Delsarte–Yudin bounds for 124 particles on the sphere S⁶ with the long-range repulsion −r

N = 124 classical particles lie on the unit sphere in ℝ⁷, and r is the chord between two. The energy E sums −r over all 7626 pairs, and E₀ is its minimum.

Bounds are rounded outwards (lower ones down, upper ones up). Gaps come from the printed bounds, and shares of the gap are rounded so that they add up.

With t = x·y = 1 − r²/2, a pair has f(t) = −(2 − 2t)^(1/2). The zonal polynomials of S⁶ are P₁ = t, P₂ = (7t² − 1)/6, P₃ = (3t³ − t)/2, P₄ = (33t⁴ − 18t² + 1)/16, P₅ = (143t⁵ − 110t³ + 15t)/48, P₆ = (143t⁶ − 143t⁴ + 33t² − 1)/32, … By the addition theorem, each structure factor S_k = 1 + (1/62) Σ_pairs P_k(t) is a sum of squares. For h = Σ c_k P_k,
E = 7688 c₀ − 62 h(1) + Σ_pairs (f − h) + 62 Σ_(k≥1) c_k S_k,
so E₀ ≥ 7688 c₀ − 62 h(1) if h ≤ f and c₁, c₂, … ≥ 0.

Where should h touch f? The uniform moments are ⟨t^j⟩ = 0, 1/7, 0, 1/21, 0, 5/231, 0, … If S₁ to S_m vanished, a particle's 123 partners would have Σ t^j = 124⟨t^j⟩ − 1 = −1, 117/7, −1, 103/21, −1, 389/231, −1, … up to j = m. Rule m, the Gauss or Radau quadrature for these sums, puts w partners at each root t of a polynomial. As f's derivatives are nonnegative, its Hermite interpolant there is an h ≤ f. Each has c_k ≥ 0, and proves E₀ ≥ 62 Σ w f. The last column is the rule's own 1 + Σ w P_(m+1)(t), which no real configuration can make negative. All entries are calculated from the unrounded t and w.
m | polynomial | t (w) | f(t) | lower bound | S_(m+1)
1 | 123t + 1 | −0.008 (123) | −1.420 | −10829 | −19
2 | (t + 1)(427t − 55) | −1 (14.92), 0.129 (108.08) | −2.000, −1.320 | −10695.4 | −21
3 | 406t² + 21t − 55 | −0.395 (58.54), 0.343 (64.46) | −1.670, −1.146 | −10643.04 | −5.3
4 | (t + 1)(495t² − 68t − 55) | −1 (3.1), −0.272 (68.96), 0.409 (50.94) | −2.000, −1.595, −1.087 | −10636.59 | −4.8
5 | 267t³ + 63t² − 75t − 7 | −0.621 (20.47), −0.089 (65.5), 0.474 (37.03) | −1.800, −1.476, −1.026 | −10633.890 | −0.43
6 | (t + 1)(561t³ + 99t² − 153t − 11) | −1 (0.33), −0.585 (22.88), −0.070 (63.87), 0.479 (35.92) | −2.000, −1.781, −1.463, −1.021 | −10633.787 | 2.3
At m = 7, 99t⁴ + 462t³ + 72t² − 126t − 11 has a root outside (−1, 1). Rule 6 has S₈ = 3.3, S₉ = −0.82, S₁₀ = 0.20, S₁₁ = 1.3, S₁₂ = 1.6.

For an explicit h of degree 5, round the nodes to −0.6, −0.6, −0.1, −0.1, 0.5, 0.5 (doubled where h is tangent). Calculated unrounded and shown to 7 decimals, f's divided differences are
order 0: −1.7888544, −1.7888544, −1.4832397, −1.4832397, −1, −1
order 1: 0.559017, 0.6112294, 0.6741999, 0.8053995, 1
order 2: 0.1044247, 0.125941, 0.2186661, 0.3243342
order 3: 0.0430325, 0.0842955, 0.1761135
order 4: 0.0375119, 0.0834709
order 5: 0.041781
h = −1.7888544 + 0.559017(t + 0.6) + 0.1044247(t + 0.6)² + 0.0430325(t + 0.6)²(t + 0.1) + 0.0375119(t + 0.6)²(t + 0.1)² + 0.041781(t + 0.6)²(t + 0.1)²(t − 0.5)
= −1.4142423 + 0.7065289t + 0.1740156t² + 0.0917888t³ + 0.0751147t⁴ + 0.041781t⁵
= −1.385806 + 0.7434556 P₁ + 0.1842748 P₂ + 0.0826187 P₃ + 0.0364193 P₄ + 0.0140244 P₅.
Here f − h = (t + 0.6)²(t + 0.1)²(t − 0.5)² f⁽⁶⁾(ξ)/720 ≥ 0, h(1) = −0.325013 and E₀ ≥ −10633.93.

Rule 6 violates S₉ ≥ 0. Linear programs go further, with h ≤ f proved in interval arithmetic.
degree | k > 6 held at S_k ≈ 0 | nearest shells t (w) with w ≥ 0.01, uncertified | lower bound | next S_k ≤ −0.002 (k ≤ 22) | seconds
9 | 9 | −0.543 (22.12), −0.062 (62.45), 0.48 (35.62) | −10633.773 | S₁₀ = −0.41 | 0.07
10 | 9, 10 | −0.443 (16.36), −0.052 (60), 0.481 (35.37) | −10633.764 | – | 0.07

The best of 222 numerical descents has, numerically, 37 kinds of site, with t from −0.999 to 0.634. Its verified energy gives −10633.764 ≤ E₀ ≤ −10633.443. Random positions average −10564.16, so the correlation energy (the amount that the upper bound saves) is 69.28. Relative to the correlation energy, the gap is 282% at degree 1, 89% at 2, 14% at 3, 4.5% at 4, 0.65% at 5, 0.50% at 6, 0.48% at 9 and 0.46% at 10.

Of the remaining gap of 0.321, Σ (f − h) supplies 23.7% (all shares are uncertified, and from unrounded values). Here the trial's pairs are assigned to the relaxed optimum's nearest shell in t:
r | partners, relaxed | partners, trial | share of gap
1.019 | 35.4 | 35.55 | 19.5%
1.451 | 60.0 | 59.53 | 3.5%
1.699 | 16.4 | 18.42 | 0.3%
1.829 | 11.2 | 9.19 | 0.3%
2.000 | 0.078 | 0.31 | 0.1%
The S_k supply 76.3%. Forbidding P_k at degree 10 adds the last column to the relative gap. A 0 means zero within the solvers' tolerance.
k | c_k | relaxed S_k | trial S_k | share of gap | loss
1 | 0.744 | 0 | 1.7×10⁻⁹ | under 0.1% | 3700%
2 | 0.185 | 0 | 5.7×10⁻⁵ | 0.2% | 240%
3 | 0.0835 | 0 | 0.00072 | 1.2% | 70%
4 | 0.0398 | 0 | 0.012 | 9.4% | 12%
5 | 0.0161 | 0 | 0.066 | 20.6% | 3.3%
6 | 0.00399 | 0 | 0.49 | 37.8% | 0.037%
7 | 0 | 2.6 | 1.9 | 0% | 0
8 | 0 | 2.5 | 2.3 | 0% | 0
9 | 0.000599 | 0 | 0.32 | 3.7% | 0.033%
10 | 0.000473 | 0 | 0.37 | 3.4% | 0.013%

No slack term can exceed the gap, so a ground state has S₁ ≤ 0.321/(62c₁) ≤ 0.0070, or |Σx| ≤ 0.94.